The second light-hole miniband of a GaAs/AlGaAs superlattice with three layers in 11 nm

At zero in-plane momentum, a light hole's envelope u(z) has H = −(d/dz) p (d/dz) + V, with p = (38.1/m) meV nm² for a relative mass m. These model layers repeat without end:

layer | material | d (nm) | V (meV) | m
1 | Al0.3Ga0.7As | 2 | 150 | 0.12
2 | GaAs | 7 | 0 | 0.09
3 | Al0.1Ga0.9As | 2 | 50 | 0.1

Enclose miniband 2 for all Bloch vectors, in meV.

All bounds are rounded outwards (lower ones down, upper ones up). Widths, gaps and percentages come from the printed bounds.

A free (Neumann) cut lets u jump, so it can only lower the levels. A hard (Dirichlet) one forces u = 0, and can only raise them. Neither leaves any dependence on the Bloch vector. Cutting all three interfaces leaves boxes with levels V + p(jπ/d)², from j = 0 if free and j = 1 if hard. Here p ≈ 317.5, 423.3, 381 and pπ²/d² ≈ 783, 85.3, 940. Rounded outwards, the free levels start 0, 50, 85 and the hard ones 86, 342, 768.

Each level is certified by a count. A layer's solution with end values u and w gives ⟨H − E⟩ = a(u² + w²) − 2buw, where q = √(|E − V|/p), a = pq cot qd and b = pq/sin qd (hyperbolic if E < V). Adding these forms gives an exact Schur complement, a cyclic matrix in which neighbouring interfaces couple by −b (the last by +b if u is antiperiodic). So the levels below E number Σ ⌊qd/π⌋, over layers with E > V, plus that matrix's negative pivots (Wittrick–Williams).

By Floquet theory the bottom of miniband 2 is the second antiperiodic level. At E = 91.5, with p and q unrounded in the later columns:

layer | E − V | q | qd | a | b
1 | −58.5 | 0.4292 | 0.858 | 195.959 | 140.806
2 | 91.5 | 0.4649 | 3.254 | 1737.684 | −1748.794
3 | 41.5 | 0.3300 | 0.660 | 161.995 | 205.070

From the interface before layer 1, the diagonal is 357.954, 1933.643, 1899.679 and the corner entry 205.070. These rounded entries have pivots 358, 1878, 0.26, of the same signs as the exact ones, so the count is 1 + 0 = 1 and the bottom is above 91.5.

The top of miniband 2 is the second periodic level. At E = 143.4:

layer | E − V | q | qd | a | b
1 | −6.6 | 0.1442 | 0.288 | 163.13 | 156.57
2 | 143.4 | 0.5820 | 4.074 | 182.79 | −306.79
3 | 93.4 | 0.4951 | 0.990 | 123.74 | 225.60

From the interface before layer 1, the diagonal is 286.87, 345.92, 306.53 and the corner entry −225.60. These rounded entries have pivots 287, 260, −0.39, of the same signs as the exact ones, so the count is 1 + 1 = 2 and the top is below 143.4.

Bisecting on the same count gives the levels for each choice of cut:

cut at | bottom ≥ | top ≤ | excess over the last row's width | time
every interface | 50 | 342 | 464% | –
middle of layer 1 only | 91.52 | 144.21 | 1.7% | 60 ms on average
middle of layer 2 only | 37 | 152 | 122% | –
middle of layer 3 only | 91.4 | 166.3 | 45% | –
no cut | 91.53 | 143.34 | – | 41 ms

With no cut, the bottom is also at most 91.54 and the top at least 143.33, so the width lies in [51.79, 51.81]. Miniband 1 ends in [36.12, 36.13], so the gap below lies in [55.40, 55.42]. Miniband 3 starts in [194.94, 194.95], so the gap above lies in [51.60, 51.62].